Onsager's lower bound for Ni¹⁹⁺

Ni¹⁹⁺ (fluorine-like nickel) has 9 electrons and a fixed nucleus, with H = Σᵢ(−½∇ᵢ² − 28/rᵢ) + W (continuum, nonrelativistic, atomic units), where W sums 1/rᵢⱼ over 36 pairs. Bound its lowest energy E by replacing W with a one-electron potential.

Bounds are rounded outwards (lower ones down, upper ones up). Gaps and percentages come from the printed numbers.

The Hartree–Fock determinant 1s² 2s² 2p⁵ ²P° gives E ≤ −1281.5. Its repulsion, 177.0, is a spherical Hartree energy of 217.1 less X = 40.1 for exchange and self-interaction. Dropping W leaves hydrogenic shells with 2 and 7 electrons, so E ≥ −28²(2/2 + 7/8) = −1470.0.

Smear each electron into a unit cloud ∝ exp(−|x − xᵢ|²/s²). By Newton's theorem two clouds repel by at most 1/rᵢⱼ, and the 9 clouds minus any screening charge σ have positive Coulomb energy, a square that we drop. If σ is a sum of Gaussians with charges q and radii a,

W ≥ Σᵢu(rᵢ) − D,  u(r) = Σq erf(r/√(a² + s²))/r − 1/(√(2π)s),  D = ΣΣqq′/√(π(a² + a′²)).

The electrons are now independent, so E is at least the sum of the 9 lowest levels of −½∇² − 28/r + u, less D. One Gaussian, with q = 8.8, a = 0.17 and s = 0.081, makes u = 8.8 erf(r/√0.035461)/r − 1/(0.081√(2π)) and D = 8.8²/(0.17√(2π)) ≤ 181.73. Sturm counts bound the levels from below, per electron: 1s² −345.97, 2s² −66.84, 2p⁵ −63.43, so E ≥ −1142.77 − 181.73 ≥ −1324.5.

Mean radii run from 0.055 to 0.24, so let each electron take, at each r, the allowed s that makes u largest. Each row refits the parameters (the first four rows start from the later ones), and its gap is measured from −1281.5.

Gaussians in σ | total charge | allowed widths | E ≥ | gap | gap/X | seconds
1 | 8.8 | 0.081 | −1324.5 | 43.0 | 1.07 | 0.4
3 | 9.01 | 0.079 | −1323.6 | 42.1 | 1.05 | 0.3
3 | 9 | 0.054, 0.11 | −1317.7 | 36.2 | 0.903 | 0.4
3 | 9 | 0.047, 0.081, 0.13 | −1316.1 | 34.6 | 0.863 | 0.3
1 | 8.38 | all | −1318.4 | 36.9 | 0.920 | 0.3
2 | 8.9 | all | −1314.5 | 33.0 | 0.823 | 0.4
3 | 8.98 | all | −1314.4 | 32.9 | 0.820 | 1

Of the first row's gap, more Gaussians alone remove 2.1%, free widths alone 14%, and both 23%.

With the single width 0.079, (q, a) = (1.19, 0.082), (3.36, 0.15), (4.46, 0.23) gives D ≤ 183.92 and, per electron, the lower bounds 1s² −344.52, 2s² −66.86, 2p⁵ −63.37, so E ≥ −1139.61 − 183.92 ≥ −1323.6.

The last row's (q, a) = (1.53, 0.053), (3.42, 0.14), (4.03, 0.26) gives D ≤ 194.20 (the unrounded sum of self-energies near 17.6, 33.3, 24.9 and cross terms near 39.4, 26.2, 52.7). At a few radii, with one term for each Gaussian and the smeared electron's self-energy last, adding the terms as rounded:

r | best s | u(r) | screened charge 28 − ru
0.05 | 0.045 | 21.1 + 25.3 + 17.0 − 8.9 = 54.5 | 25.3
0.1 | 0.063 | 14.0 + 22.0 + 16.2 − 6.3 = 45.9 | 23.4
0.2 | 0.10 | 7.6 + 15.4 + 13.9 − 4.0 = 32.9 | 21.4
0.5 | 0.25 | 3.04 + 6.75 + 7.66 − 1.60 = 15.85 | 20.1

Its lowest levels, beside those of the bare nucleus:

subshell | electrons | −28²/2n² | level ≥ | running sum
1s | 2 | −392 | −338.35 | −676.70
2s | 2 | −98.0 | −65.83 | −808.36
2p | 5 | −98.0 | −62.36 | −1120.16

So E ≥ −1120.16 − 194.20 ≥ −1314.4, and the gap of 32.9 is 2.6% of the upper bound's size and 19% of the repulsion. Deleting each Gaussian in turn, without refitting, costs 15, 34 and 25.

Evaluating each step in the determinant splits the gap (uncertified):

source | first row | last row
smearing | 23.11 | 15.80
square: clouds about their spherical mean | 18.34 | 16.68
square: that mean minus σ | 0.89 | 0.03
the rest: orbital relaxation, mesh and rounding | 0.66 | 0.39

The hole energy, u minus the potential of σ, stands in for exchange. Per electron:

orbital | ⟨r⟩ | s there | exchange | hole energy | ratio
1s | 0.055 | 0.047 | −9.27 | −13.8 | 1.5
2s | 0.24 | 0.12 | −3.08 | −5.54 | 1.8
2p | 0.21 | 0.11 | −3.08 | −6.25 | 2.0

Summed over the determinant's electrons, hole energies overshoot exchange by 9.1 and 21 in shells n = 1 and 2. The gap is 54% of the 2p orbital's binding energy, 60.7.